A Delsarte–Yudin test of the harmonic frame {0, 1, 3, 4, 6, 7} modulo 9 as a ground state of exp(−r²) on ℂP⁵

N = 9 pure states of a system with 6 levels act as classical particles. Unit vectors x and y have the distance r = √(1 − |⟨x,y⟩|²). The energy E sums exp(−r²) over all 36 pairs, and E₀ is its minimum. The candidate is the states with amplitudes ω^(ja)/√6, where ω = exp(2πi/9), a runs over 0, 1, 3, 4, 6, 7, and j = 0, …, 8.

Bounds are rounded outwards (lower ones down, upper ones up). Unlike other decimals, differences from a bound (also as percentages) use its printed value.

Among the a, the differences 1, 2, …, 4 modulo 9 occur 3, 3, 6, 3 times. So |Σ ω^(ja)|² = 0, 0, 9, 0 for j = 1, …, 4, and dividing by 36 gives the squared overlaps.

With t = |⟨x,y⟩|², a pair has f(t) = exp(t − 1). The zonal polynomials of ℂP⁵ are P₁ = (6t − 1)/5, P₂ = (28t² − 14t + 1)/15, P₃ = (120t³ − 108t² + 24t − 1)/35, … Decimals are calculated from unrounded values, and then rounded.
t | partners n | f | P₁ | P₂ | P₃
0 | 6 | 0.3678794 | −1/5 | 1/15 | −1/35
1/4 | 2 | 0.4723666 | 1/10 | −1/20 | 1/280
So E/N = ½ Σ n f = 1.576005. The candidate's structure factors S_k = 1 + Σ n P_k are S₁ = 0, S₂ = 13/10, S₃ = 117/140, so it's a 1-design. Any configuration's S_k are sums of squares, and for h = Σ c_k P_k,
2E/N = 9c₀ − h(1) + Σ n (f − h) + Σ_(k≥1) c_k S_k.
A bound needs h ≤ f and c₁, c₂, … ≥ 0.

Interpolating f at its own 0, 1/4, 1/4 gives Newton coefficients 0.3678794, 0.4179484, 0.2176724, and h = 0.4388332 + 0.3936388 P₁ + 0.1166102 P₂. It proves E₀/N ≥ 1.50020, and misses the candidate by (c₂S₂)/2 ≈ 0.0758.

With S₁ = 0 the 8 partners have the mean t = 1/16, so Jensen's inequality suggests a tangent there. At t = 1/16, f = 0.3916056 and f′ = 0.3916056, so the tangent is h = 0.4323979 + 0.326338 P₁. The slack f − h = (t − 1/16)² f⁽²⁾(ξ)/2 is nonnegative, like every derivative of f. Hence E₀/N ≥ (9c₀ − h(1))/2 ≈ (9 × 0.4323979 − 0.7587359)/2, and
1.56642 ≤ E₀/N ≤ 1.57601.

These bounds differ by 0.00959, which is 5.3% of the 0.181 saved over random positions. Of the slack, 23.5% comes from t = 0 and 76.5% from t = 1/4. The candidate is not a ground state: numerical descent reaches a verified E/N ≤ 1.56643, which is below the candidate's E/N by 0.00958, or over 99% of the gap. So 1.56642 ≤ E₀/N ≤ 1.56643.